Driven two-mode Jaynes–Cummings model with a Kerr term: third level of a sector

A doublet (σz = ±1, σ₊ = σ₋† = |↑⟩⟨↓|) couples to untruncated oscillators a and b. In units of a's quantum,
H = a†a + 1.5b†b + σz + 0.02a†²a² + 0.25(abσ₊ + a†b†σ₋) + 1.5(σ₊ + σ₋).
Enclose the third-lowest eigenvalue E among the states that H connects to |0,1,↓⟩ (no quanta in a, one in b).

Bounds, which may include a small safety margin, are rounded outwards (lower ones down, upper ones up). Gaps come from the printed numbers.

abσ₊ annihilates |0,1,↓⟩, and σ₊ and a†b†σ₋ alternately generate |0,1,↓⟩, |0,1,↑⟩, |1,2,↓⟩, |1,2,↑⟩, |2,3,↓⟩, …. In this chain d(n) = ⟨n|H|n⟩ and β(n) = ⟨n−1|H|n⟩², counting sites from 0.
|j,j+1,↓⟩: d(2j) = j + 1.5(j+1) − 1 + 0.02j(j−1) = 0.02j² + 2.48j + 0.5, β(2j) = 0.0625j(j+1).
|j,j+1,↑⟩: d(2j+1) = j + 1.5(j+1) + 1 + 0.02j(j−1) = 0.02j² + 2.48j + 2.5, β(2j+1) = 2.25.
Thus d = 0.5, 2.5, 3, 5, 5.54, 7.54, 8.12, 10.12, … and β = 0, 2.25, 0.125, 2.25, 0.375, 2.25, 0.75, 2.25, ….

For any weight q > 0, a link can lower the energy by at most qψ(n)² + (β/q)ψ(n−1)², by a completed square. So H ≥ diag R, with R(n) = d(n) − q(n) − β(n+1)/q(n+1) and q(0) = 0. For the tail, q(2j) = 0.25(j+1) and q(2j+1) = 3 give, for n ≥ 1,
R(2j) = 0.02j² + 2.48j + 0.5 − 0.25(j+1) − 0.75 = 0.02j² + 2.23j − 0.5,
R(2j+1) = 0.02j² + 2.48j + 2.5 − 3 − 0.25(j+1) = 0.02j² + 2.23j − 0.75.
Beyond site 6, R(n) ≥ R(7) = 6.12 ≥ x = 3.352, so there the pivots of H − x, eliminated inwards by p(n) = d(n) − x − β(n+1)/p(n+1), are at least q(n). From q(7) = 3, rounding down:
p(6): 4.768 − 2.25/3 → 4.018
p(5): 4.188 − 0.75/4.018 → 4.001
p(4): 2.188 − 2.25/4.001 → 1.625
p(3): 1.648 − 0.375/1.625 → 1.417
p(2): −0.352 − 2.25/1.417 → −1.94
p(1): −0.852 + 0.125/1.94 → −0.788
p(0): −2.852 + 2.25/0.788 → 0.003
With two negative pivots, Sylvester's law of inertia allows at most two levels below x, so E ≥ 3.352.

Cutting the chain after site 6 can only raise each level (Ritz). At x = 3.354, rounding up:
p(6): 4.766 → 4.766
p(5): 4.186 − 0.75/4.766 → 4.029
p(4): 2.186 − 2.25/4.029 → 1.628
p(3): 1.646 − 0.375/1.628 → 1.416
p(2): −0.354 − 2.25/1.416 → −1.942
p(1): −0.854 + 0.125/1.942 → −0.789
p(0): −2.854 + 2.25/0.789 → −0.002
Three are negative, so E < 3.354.

Likewise, with more digits and enough sites to converge, for levels 1 to 4:
level | uncoupled | lower | upper
1 | 0.5 | −0.3126 | −0.3125
2 | 2.5 | 2.1146 | 2.1147
3 | 3 | 3.3530 | 3.3531
4 | 5 | 4.5390 | 4.5391
Levels 3 and 4 stay at least 1.18 apart.

Levels 2 to 4 have the mean spacing D ≈ 1.21. Each row is a separate certificate, whose pivots keep more digits than the worked ones.
last site kept | lower (pivots) | upper (chain cut there) | gap/D | time
2 | 1.50 (tail) | 3.51 | 1.7 | 2 ms
3 | 3.345 | 3.360 | 0.012 | 4 ms
4 | 3.3521 | 3.3547 | 0.0021 | 3 ms
5 | 3.35263 | 3.35311 | 4.0e-4 | 3 ms
7 | 3.3530208 | 3.3530221 | 1.1e-6 | 3 ms
8 | 3.353021883 | 3.353021904 | 1.7e-8 | 4 ms
(tail): set by the least R further out.

The uncertified eigenvector's largest weights are 73.9% on |0,1,↑⟩, 20.4% on |0,1,↓⟩ and 2.7% on |1,2,↑⟩, with ⟨a†a⟩ ≈ 0.0609, ⟨b†b⟩ ≈ 1.06 and ⟨σz⟩ ≈ 0.534.